Three-index conditions on a few orbitals: quintet RuS at 3 Å, (12e, 9o)

The bond is stretched from 2.10 to 3 Å. H is the Coulomb Hamiltonian of 12 electrons in the 9 natural orbitals of a ⁵A₂ CASSCF/def2-SVP (core potential on Ru) solution, with 10 inner orbitals (6 a₁, 2 b₁, 2 b₂) kept full. This finite model is defined by its integrals in double precision, and its lower bounds say nothing about the continuum.

Orbitals (C2v labels; main atomic weights):
1 (a₁): σ; S 3p 78%, Ru 5s 16%
2 (a₂): Ru 4dδ
3 (b₁), 4 (b₂): π; S 3p 50%, Ru 4d 50%
5 (b₁), 6 (b₂): π*; Ru 4d 51%, S 3p 49%
7 (a₁): Ru 4dσ
8 (a₁): Ru 4dδ
9 (a₁): σ*; Ru 5s 69%, S 3p 20%

The determinant Φ with occupations |222211110⟩ and unpaired spins up lies at −491.3457 hartree. E is H's lowest quintet eigenvalue, in millihartree (mEh) from there, and −E will be called the correlation energy. On which orbitals must T1 and T2′ be imposed to mend the DQG lower bound?

Energy bounds are rounded outwards (lower ones down, upper ones up). The gaps and percentages that follow come from the printed numbers.

⟨H⟩ is linear in the one- and two-electron density matrices (the moments), so its minimum under conditions that every state obeys is a lower bound, here certified in interval arithmetic. The minimizing moments are called the optimum. With annihilators a, occupations n = a†a and their total N, ⟨B†B⟩ ≥ 0 for any linear combination B of monomials aa (D), a†a† (Q) or a†a (G). For aaa (T1) or a†aa (T2), the three-electron terms cancel in ⟨B†B + BB†⟩ ≥ 0. T2′ is ⟨B†B + CC†⟩ ≥ 0, where C is of type a†aa and B adds single annihilators to it. The moments are averaged over the quintet (Ψ's below, too), and obey the sum rules ⟨S²⟩ = 6 and ⟨X(N − 12)⟩ = 0 for X = 1 or a†a.

Full CI (260 ⁵A₂ functions) gives a state Ψ with the leading weights |222211110⟩ 0.554, |221122110⟩ 0.253, |212121210⟩ 0.035, |211212210⟩ 0.035, |211212120⟩ 0.026, |212121120⟩ 0.026 and occupations 1.900, 1.869, 1.652, 1.652, 1.347, 1.347, 1.080, 1.055, 0.098. With such a weight, Φ may lie well above the Hartree–Fock determinant, which would make relative gaps look smaller. Another quintet lies only about 2.5 mEh higher, so an optimum may resemble a mixture of states more than Ψ. Ψ proves E ≤ −138.18 and is numerically exact, so a lower bound's gap to that is its own slack. DQG gives E ≥ −171.4 in 0.4 s, a gap of 33.22 mEh, or 24% of the correlation energy.

Restricted to k orbitals, T1 and T2′ are matrices with one row for each operator, or k(2k² − k + 1) spin-adapted rows. The DQG optimum, with (uncertified) occupations 1.828, 1.488, 1.642, 1.642, 1.287, 1.287, 1.294, 1.334, 0.196, violates them by over 10⁻⁵ on 11 of the 36 pairs, 46 of the 84 triples and 98 of the 126 quadruples of orbitals. An eigenvalue is the least value of a condition's mean square over B with coefficients of norm 1. Each line below adds the conditions on one of the most violated sets to DQG, or on all sets of a size at once, as separate matrices.
orbitals | rows | lowest eigenvalue | E ≥ | DQG gap closed
{2,9} | 14 | −0.036 | −171.3 | 0.3%
{3,9} | 14 | −0.032 | −171.2 | 0.6%
{1,2,9} | 48 | −0.040 | −171.3 | 0.3%
{2,7,9} | 48 | −0.039 | −171.3 | 0.3%
{2,5,9} | 48 | −0.039 | −171.3 | 0.3%
{1,2,7,9} | 116 | −0.043 | −170.7 | 2.1%
{2,5,6,9} | 116 | −0.042 | −171.3 | 0.3%
{1,2,5,9} | 116 | −0.042 | −170.8 | 1.8%
{1,2,6,9} | 116 | −0.042 | −170.8 | 1.8%
all pairs | 504 | – | −170.5 | 2.7%
all triples | 4032 | – | −169.0 | 7.2%

Now grow the best of those quadruples, 1 [σ], 2 [Ru 4dδ], 7 [Ru 4dσ] and 9 [σ*], by adding each time the orbital that exposes the lowest eigenvalue. The DQG optimum violates T1 on the set. For B = a₉↑a₂↓a₁↑ (braces are anticommutators), {B†, B} = n₁↑n₂↓n₉↑ + (1−n₁↑)(1−n₂↓)(1−n₉↑) = 1 − n₁↑ − n₂↓ − n₉↑ + n₁↑n₂↓ + n₁↑n₉↑ + n₂↓n₉↑ has the mean 0.010 in Ψ, but −0.009 in that optimum.
The DQG optimum violates T2′ on the set. Take B₁ = a†₂↓a₉↓a₁↑ and B₂ = a†₂↑a₉↑a₁↑.
rounded mean of | Ψ | DQG
{B₁†, B₁} = n₁↑(1−n₂↓)n₉↓ + (1−n₁↑)n₂↓(1−n₉↓) = n₂↓ − n₁↑n₂↓ + n₁↑n₉↓ − n₂↓n₉↓ | 0.010 | 0.010
{B₂†, B₂} = n₁↑(1−n₂↑)n₉↑ + (1−n₁↑)n₂↑(1−n₉↑) | 0.012 | −0.006
{B₁†, B₂} = −[n₁↑ + (1−n₁↑)]a†₂↑a†₉↓a₉↑a₂↓ = −a†₂↑a†₉↓a₉↑a₂↓ | 0.000 | −0.021
The last column's −0.006 for B₂ is already impossible, and the cross term makes it worse. For B = B₁ + B₂, ⟨B†B + BB†⟩ = 0.010 − 0.006 − 2×0.021 = −0.038, against 0.022 in Ψ. With 116 rows on {1,2,7,9} (0.4 s), E ≥ −170.7: 2.1% of the DQG gap is closed.

Adding orbital 3, 4, 5, 6 or 8 would expose an eigenvalue of −0.049, −0.049, −0.037, −0.037 or −0.046, so 3 [π] is next. The previous optimum violates T1 on the enlarged set. For B = a₉↑a₃↓a₁↑, {B†, B} = n₁↑n₃↓n₉↑ + (1−n₁↑)(1−n₃↓)(1−n₉↑) = 1 − n₁↑ − n₃↓ − n₉↑ + n₁↑n₃↓ + n₁↑n₉↑ + n₃↓n₉↑ has the mean 0.010 in Ψ, but −0.011 in that optimum.
The previous optimum violates T2′ on the enlarged set. For B = a†₉↓a₉↑a₃↓, {B†, B} = n₃↓n₉↑(1−n₉↓) + (1−n₃↓)(1−n₉↑)n₉↓ = n₉↓ + n₃↓n₉↑ − n₃↓n₉↓ − n₉↑n₉↓ has the mean 0.015 in Ψ, but −0.011 in that optimum. With 230 rows on {1,2,3,7,9} (0.5 s), E ≥ −170.2: 3.6% of the DQG gap is closed.

Adding orbital 4, 5, 6 or 8 would expose an eigenvalue of −0.060, −0.044, −0.040 or −0.053, so 4 [π] is next. The previous optimum violates T1 on the enlarged set. For B = a₉↑a₄↓a₁↑, {B†, B} = n₁↑n₄↓n₉↑ + (1−n₁↑)(1−n₄↓)(1−n₉↑) = 1 − n₁↑ − n₄↓ − n₉↑ + n₁↑n₄↓ + n₁↑n₉↑ + n₄↓n₉↑ has the mean 0.010 in Ψ, but −0.015 in that optimum.
The previous optimum violates T2′ on the enlarged set. For B = a†₉↓a₉↑a₄↓, {B†, B} = n₄↓n₉↑(1−n₉↓) + (1−n₄↓)(1−n₉↑)n₉↓ = n₉↓ + n₄↓n₉↑ − n₄↓n₉↓ − n₉↑n₉↓ has the mean 0.015 in Ψ, but −0.013 in that optimum. With 402 rows on {1,2,3,4,7,9} (0.8 s), E ≥ −169.3: 6.3% of the DQG gap is closed.

Adding orbital 5, 6 or 8 would expose an eigenvalue of −0.045, −0.045 or −0.054, so 8 [Ru 4dδ] is next. With 644 rows on {1,2,3,4,7,8,9} (1.4 s), E ≥ −168.4: 9.0% of the DQG gap is closed.

Adding orbital 5 or 6 would expose an eigenvalue of −0.070 or −0.070, so 5 [π*] is next. With 968 rows on {1,2,3,4,5,7,8,9} (3.1 s), E ≥ −163.2: 25% of the DQG gap is closed.

Orbital 6 [π*] comes last. With 1,386 rows on {1,2,3,4,5,6,7,8,9} (5.5 s), E ≥ −147.08: 73% of the DQG gap is closed, and 8.90 mEh (6.4% of the correlation energy) is left.